Bound states of a network with four attractive vertices and two leads

The wires are AB, AC, CF, FG, FI, GJ of length 1; BD, BE, CG, FH, HJ of length 2. Half-infinite leads start at F (two of them). A continuous ψ has the energy ∫ψ′² + Σαψ(vertex)², with α = −2 at A and J; α = −1 at E and H; α = 0 at C, D and I; α = 1 at B, F and G. Count the levels λ = −κ² below the continuum, and bound them.

Bounds on λ and κ are rounded outwards (lower ones down, upper ones up), and for the supersolution κ coth κℓ is rounded down and κ/sinh κℓ up. Percentages and factors come from the printed bounds, and are rounded up.

For given vertex values, named after the vertices, the least energy is approached with ψ linear on the wires and nearly constant on the leads:

3B² + 5C²/2 + D²/2 − E²/2 + 9F²/2 + 7G²/2 + I² − J²/2 − 2AB − 2AC − BD − BE − 2CF − CG − 2FG − FH − 2FI − 2GJ − HJ
= (1/2)(D − B)² − (1/2)(E + B)² + 3(B − A/3)² − (1/3)(A + 3C)² + (I − F)² + (11/2)(C − 2F/11 − G/11)² + (73/22)(F − 24G/73 − 11H/73)² + (226/73)(G − 6H/113 − 73J/226)² − (19/226)(H + 125J/19)² + (107/38)J².

With three negative squares, there are exactly three negative levels.

Cutting every wire at its midpoint lowers all levels, and forcing ψ = 0 at a vertex's neighbours raises the lowest. Either way, each attractive vertex is left at the centre of a star, whose κ solves one equation.

vertex | cut star | pinned star
A | κ[2 tanh(κ/2)] = 2, κ ≤ 1.544 | unbound: Σ1/ℓ = 2 ≥ 2
E | κ[tanh(κ)] = 1, κ ≤ 1.2 | κ[coth(2κ)] = 1, κ ≥ 0.957
H | κ[2 tanh(κ)] = 1, κ ≤ 0.772 | unbound: Σ1/ℓ = 1 ≥ 1
J | κ[tanh(κ/2) + tanh(κ)] = 2, κ ≤ 1.362 | κ[coth(κ) + coth(2κ)] = 2, κ ≥ 0.742

So −2.39 ≤ λ₁ ≤ −0.915.

For given vertex values, the least energy plus κ²∫ψ² is a quadratic form. Its matrix Q has the diagonal α + κ×(leads) + Σκ coth κℓ and the off-diagonals −κ/sinh κℓ. At κ = 1, (κ coth κℓ, κ/sinh κℓ) is (1.313, 0.851) for ℓ = 1; (1.037, 0.276) for ℓ = 2. Rounded down and applied to (14, 6, 4, 2, 50, 1, 2, 3, 1, 8), Q gives

A: 0.626×14 − 0.851×(6 + 4) = 0.254
B: 4.387×6 − 0.851×14 − 0.276×(2 + 50) = 0.056
C: 3.663×4 − 0.851×(14 + 1) − 0.276×2 = 1.335
D: 1.037×2 − 0.276×6 = 0.418
E: 0.037×50 − 0.276×6 = 0.194
F: 7.976×1 − 0.851×(4 + 2 + 1) − 0.276×3 = 1.191
G: 4.663×2 − 0.276×4 − 0.851×(1 + 8) = 0.563
H: 1.074×3 − 0.276×(1 + 8) = 0.738
I: 1.313×1 − 0.851×1 = 0.462
J: 0.350×8 − 0.851×2 − 0.276×3 = 0.27

Such a positive vector with no negative row (a supersolution) makes Q positive semidefinite, so λ₁ ≥ −1. In general Q has one negative pivot for each level below −κ². Take the pivots from A to J.

At κ = 0.993 they are 0.618, 3.19, 2.04, 1.00, 0.00097, 5.58, 3.92, 1.05, 1.16, 0.067, and at 0.992 the negative one is E's −9.3×10⁻⁵, so −0.9861 ≤ λ₁ ≤ −0.9840.
At κ = 0.943 they are 0.560, 2.92, 1.60, 0.947, −0.055, 7.34, 4.37, 0.963, 1.17, 0.0013, and at 0.942 the negative ones are E's −0.056 and J's −0.00077, so −0.8893 ≤ λ₂ ≤ −0.8873.
At κ = 0.814 they are 0.423, 2.07, −0.351, 1.09, 0.051, 1.07, −5.83, 0.820, 1.63, 0.067, and at 0.813 the negative ones are C's −0.38, F's −0.030 and J's −0.036, so −0.6626 ≤ λ₃ ≤ −0.6609.

Against those upper bounds, κ² of the deepest cut stars overstates the binding energies by at most a factor of 2.5, a factor of 2.1 and a factor of 2.2, and the supersolution, with κ set just above the numerical ground state's, overstates the first by at most 1.7%.